Delsarte–Yudin and Cohn–Woo three-point bounds for 41 particles on the sphere S¹¹ with the long-range repulsion −r

N = 41 classical particles lie on the unit sphere in ℝ¹², and r is the chord between two. The energy E sums −r over all 820 pairs, and E₀ is its minimum.

Bounds are rounded outwards (lower ones down, upper ones up). The percentages that pairs and triples leave or close come from the printed bounds.

With t = x·y = 1 − r²/2, a pair has f(t) = −(2 − 2t)^(1/2). The zonal polynomials of S¹¹ are P₁ = t, P₂ = (12t² − 1)/11, P₃ = (14t³ − 3t)/11, P₄ = (224t⁴ − 84t² + 3)/143, … By the addition theorem, each structure factor S_k = 1 + (2/41) Σ_pairs P_k(t) is a sum of squares. For h = Σ c_k P_k,
E = 840.5 c₀ − 20.5 h(1) + Σ_pairs (f − h) + 20.5 Σ_(k≥1) c_k S_k,
so E₀ ≥ 840.5 c₀ − 20.5 h(1) if h ≤ f and c₁, c₂, … ≥ 0.

Where should h touch f? The uniform moments are ⟨t^j⟩ = 0, 1/12, 0, 1/56, … If S₁ to S_m vanished, a particle's 40 partners would have Σ t^j = 41⟨t^j⟩ − 1 = −1, 29/12, −1, −15/56, … up to j = m. Rule m, the Gauss or Radau quadrature for these sums, puts w partners at each root t of a polynomial. As f's derivatives are nonnegative, its Hermite interpolant there is an h ≤ f. Each has c_k ≥ 0, and proves E₀ ≥ 20.5 Σ w f. The last column is the rule's own 1 + Σ w P_(m+1)(t), which no real configuration can make negative. All entries are calculated from the unrounded t and w.
m | polynomial | t (w) | f(t) | lower bound | S_(m+1)
1 | 40t + 1 | −1/40 (40) | −1.432 | −1174.07 | −2.6
2 | (t + 1)(468t − 17) | −1 (2.37), 0.036 (37.63) | −2.000, −1.388 | −1168.09 | −1.7
3 | 336t² + 132t − 17 | −0.495 (8.52), 0.102 (31.48) | −1.729, −1.340 | −1166.769 | 1.2
At m = 4, the rule has a root outside (−1, 1). Rule 3 has S₅ = 1.5, S₆ = 0.83, S₇ = 0.83, S₈ = 1.1, S₉ = 1.0, and nothing negative up to k = 16, so by duality those degrees add nothing.

For an explicit h of degree 3, round the nodes to −0.5, −0.5, 0.1, 0.1 (doubled where h is tangent). Calculated unrounded and shown to 6 decimals, f's divided differences are
order 0: −1.732051, −1.732051, −1.341641, −1.341641
order 1: 0.57735, 0.650683, 0.745356
order 2: 0.122222, 0.157788
order 3: 0.059276
h = −1.732051 + 0.57735(t + 0.5) + 0.122222(t + 0.5)² + 0.059276(t + 0.5)²(t − 0.1)
= −1.414302 + 0.708464t + 0.175571t² + 0.059276t³
= −1.399671 + 0.721166 P₁ + 0.16094 P₂ + 0.046574 P₃.
Here f − h = (t + 0.5)²(t − 0.1)² f⁽⁴⁾(ξ)/24 ≥ 0, h(1) = −0.470991 and E₀ ≥ −1166.77.

Could real particles follow rule 3? Call its shells A, B. The polynomials ℓ_a = Σ ℓ_ak P_k that are 1 on shell a and 0 on the others are 0.1711 − 1.6743 P₁, 0.8289 + 1.6743 P₁. Sums of their products would be uniform averages, so a pair in shell c, at t, would carry 41 Σ ℓ_ak ℓ_bk P_k(t)/n_k − ℓ_a(1)δ_bc − ℓ_b(1)δ_ac triangles with the other sides a and b, where n_k = 1, 12 counts harmonics. The table uses the unrounded t and ℓ.
ab on c | Gram determinant | count
AA on A | 0.022 | −0.535
AB on A | 0.549 | 8.054
BB on A | 0.724 | 23.427
AA on B | 0.549 | 2.179
AB on B | 0.724 | 6.34
BB on B | 0.971 | 24.141
The count is negative for AA on A. About one particle, each of its B partners would see others at azimuthal cosines −0.511 (×6.34), 0.093 (×24.141), so (from the unrounded values) their structure factors on S¹⁰ would start 0, 0, 0.23, 1.26, 1.44, 0.81.

For three distinct particles x, y, z let u = x·y, v = x·z, p = y·z − uv and q = (1 − u²)(1 − v²). The zonal polynomials of the azimuths about x become Q₀ = 1, Q₁ = p, Q₂ = (11p² − q)/10, Q₃ = (13p³ − 3pq)/10, Q₄ = (65p⁴ − 26p²q + q²)/40, Q₅ = (17p⁵ − 10p³q + pq²)/8, … Averaged over triples, M_k[i, j] = 39⟨u^i v^j Q_k⟩ + ⟨u^(i+j) (1 − u²)^k⟩ is positive semidefinite, by the same addition theorem, and the Gram determinant requires q ≥ p². A semidefinite program adds this up to total degree D, and interval arithmetic verifies its bound.
D | moments | nearest shells t (w) with w > 0.06, uncertified | lower bound | seconds
6 | 22 | −0.49 (8.3), −0.03 (2.2), 0.11 (29.4) | −1166.757 | 0.1
8 | 40 | −0.56 (5.9), −0.19 (4.7), 0.1 (26.9), 0.25 (2.5) | −1166.7016 | 0.2
10 | 66 | −0.56 (5.9), −0.43 (0.7), 0.002 (18.8), 0.18 (14.6) | −1166.6982 | 0.9
12 | 101 | −0.61 (1), −0.54 (5.4), −0.04 (7.7), 0.04 (12.9), 0.18 (12.9) | −1166.6968 | 2.1
14 | 146 | −0.56 (6.1), −0.33 (0.7), 0.01 (18.9), 0.18 (14.3) | −1166.6963 | 3.1
16 | 203 | −0.56 (6.1), −0.31 (0.6), −0.01 (14.2), 0.06 (6.3), 0.18 (12.9) | −1166.6955 | 9.2
At D = 16 the partners aren't all resolved into sharp shells. Each t is a group's mean, and the rms spread about the means is 0.02.

The best of 1000 numerical descents has, numerically, 7 kinds of site, with t from −0.811 to 0.328. Its verified energy gives −1166.6955 ≤ E₀ ≤ −1166.6490. Random positions average −1146.58, so the correlation energy (the amount that the upper bound saves) is 20.07. Pairs alone leave 0.60% of the correlation energy. Triples close 10.0% of that at D = 6, 56.2% at D = 8, 59.0% at D = 10, 60.2% at D = 12, 60.6% at D = 14 and 61.3% at D = 16, leaving 0.23%.

At D = 8 the gain over pairs (uncertified) falls to 63% without M₀, 19% without M₁ and 43% without M₂. It stays above 95% without any one of q ≥ p², M₃ and M₄. At D = 16, S₁ to S₅ are 0, 0, 0.00016, 1.4, 1.3 in the relaxed optimum (where 0 means under 10⁻⁴) and 1.8×10⁻¹⁰, 0.0015, 0.0045, 1.5, 1.3 in the trial. On the trial, the certificate's slack comes from penalized triangles (60%), M₂ (20%), M₃ (14%) and smaller terms (6%). No pair's slack can exceed the gap, so interval bounds on it show that a ground state has every r ≥ 0.13.